The order of the levels of a Woods–Saxon model of the protons in ¹⁰⁰Sn

In the continuum in three dimensions, H = −21∇² + V(r), in MeV and fm, with V(r) = −51/(1 + e^(1.5(r − 5.9))). The spin–orbit term −0.7(ℓ·s)V′/r is added, and so is the field of a uniformly charged ball of radius 5.9, which is 71/r outside it. The parameters are round model values. A level's label starts with its number of radial nodes plus one. In what order do the bound levels come, as 50 spin-½ particles fill them, and how short a proof does each step have?

Bounds are rounded outwards (lower ones down, upper ones up), and each staircase's heights away from the curve that it bounds, sometimes with an extra margin. Gaps between levels come from the printed numbers.

At a fixed energy ε, the reduced radial function obeys w″ = Qw, with Q = ℓ(ℓ + 1)/r² + (U − ε)/21 and U the whole potential. By Sturm's theorem its zeros count the sector's levels below ε, and raising Q can only remove zeros. So a staircase above Q can prove that one level is below ε, and a staircase below Q that the next is above. The table lists consecutive levels from a validated integration, leaving out the deepest, with the running number of states. It then gives the gap to the next level, between the middles of their intervals and relative to the lower one's binding energy, a separating ε, and the fewest steps found for the two staircases, with at most 60 each and round radii.

level | E between | states | gap | ε | steps
1p3/2 | −22.53 and −22.52 | 6 | 4.8% | −22 | 41 + 34
1p1/2 | −21.44 and −21.43 | 8 | 24% | −19 | 11 + 6
1d5/2 | −16.29 and −16.28 | 14 | 15% | −15.1 | 22 + 16
1d3/2 | −13.83 and −13.82 | 18 | 8.5% | −13.2 | 42 + 25
2s1/2 | −12.66 and −12.65 | 20 | 26% | −11 | 8 + 13
1f7/2 | −9.339 and −9.338 | 28 | 46% | −7 | 13 + 12
1f5/2 | −5.076 and −5.075 | 34 | 7.3% | – | none found
2p3/2 | −4.705 and −4.704 | 38 | 34% | – | none found
2p1/2 | −3.127 and −3.126 | 40 | 41% | – | none found
1g9/2 | −1.852 and −1.851 | 50 | – | – | –
In this model the 50 particles close the 1g9/2 shell.

Two of these pairs of staircases are written out below. On a step of height ±k², let a be k times its length. Then y = w′/w becomes k(y + k tanh a)/(k + y tanh a) for +k², and k(y − k tan a)/(k + y tan a) for −k². w starts at zero, and the last step adds a zero if it's entered with y < −k. A wall is an infinitely high step, which starts w at zero or ends the count. Each row gives the radius where a step ends, its height (proved in interval arithmetic), a, the new y and the zeros so far. The proof itself uses unrounded a and y.

For 2s1/2 < −11, ℓ = 0 and ℓ·s = 0, and a staircase above Q must give at least two zeros:
r | height | a | y | zeros
4 | −1.04 | 4.079 | 0.7485 | 1
4.6 | −0.91 | 0.5724 | 0.08893 | 1
5 | −0.75 | 0.3464 | −0.2157 | 1
5.3 | −0.57 | 0.2265 | −0.4171 | 1
5.6 | −0.35 | 0.1775 | −0.5990 | 1
6 | −0.03 | 0.06928 | −0.8040 | 1
6.6 | 0.41 | 0.3842 | −1.054 | 1
∞ | 0.88 | – | k ≈ 0.9381 | 2

For 1f7/2 > −11, ℓ = 3 and ℓ·s = 3/2, and a staircase below Q must give no zeros:
r | height | a | y | zeros
2.05 | 1.777 | 2.733 | 1.344 | 0
2.55 | 0.752 | 0.4336 | 1.040 | 0
2.9 | 0.324 | 0.1992 | 0.8475 | 0
3.2 | 0.063 | 0.07530 | 0.6910 | 0
3.5 | −0.131 | 0.1086 | 0.5393 | 0
3.8 | −0.273 | 0.1567 | 0.3927 | 0
4.1 | −0.372 | 0.1830 | 0.2500 | 0
5.2 | −0.441 | 0.7305 | −0.2579 | 0
5.5 | −0.336 | 0.1739 | −0.3902 | 0
5.8 | −0.197 | 0.1332 | −0.5097 | 0
6.1 | −0.006 | 0.02324 | −0.6038 | 0
6.5 | 0.213 | 0.1846 | −0.6826 | 0
∞ | 0.505 | – | k ≈ 0.7106 | 0

For 1f7/2 < −7, ℓ = 3 and ℓ·s = 3/2, and a staircase above Q must give at least one zero:
r | height | a | y | zeros
1.7 | wall | – | ∞ | 0
2.45 | 2.894 | 1.276 | 1.989 | 0
2.95 | 0.72 | 0.4243 | 1.201 | 0
3.4 | 0.086 | 0.1320 | 0.8063 | 0
3.8 | −0.262 | 0.2047 | 0.5275 | 0
4.2 | −0.463 | 0.2722 | 0.2775 | 0
5 | −0.585 | 0.6119 | −0.2066 | 0
5.3 | −0.485 | 0.2089 | −0.3780 | 0
5.6 | −0.327 | 0.1716 | −0.5388 | 0
5.9 | −0.125 | 0.1061 | −0.6881 | 0
6.3 | 0.173 | 0.1664 | −0.8519 | 0
6.9 | 0.55 | 0.4450 | −1.042 | 0
∞ | 0.841 | – | k ≈ 0.9171 | 1

For 1f5/2 > −7, ℓ = 3 and ℓ·s = −2, and a staircase below Q must give no zeros:
r | height | a | y | zeros
2.05 | 1.6 | 2.593 | 1.279 | 0
2.55 | 0.585 | 0.3824 | 0.9677 | 0
2.95 | 0.12 | 0.1386 | 0.7334 | 0
3.3 | −0.146 | 0.1337 | 0.5420 | 0
3.7 | −0.339 | 0.2329 | 0.3308 | 0
4.9 | −0.447 | 0.8023 | −0.2386 | 0
5.3 | −0.336 | 0.2319 | −0.4159 | 0
5.7 | −0.14 | 0.1497 | −0.5674 | 0
6.1 | 0.118 | 0.1374 | −0.6721 | 0
6.8 | 0.38 | 0.4315 | −0.7570 | 0
11.5 | 0.712 | 3.966 | 0.8327 | 0
∞ | 0.333 | – | k ≈ 0.5771 | 0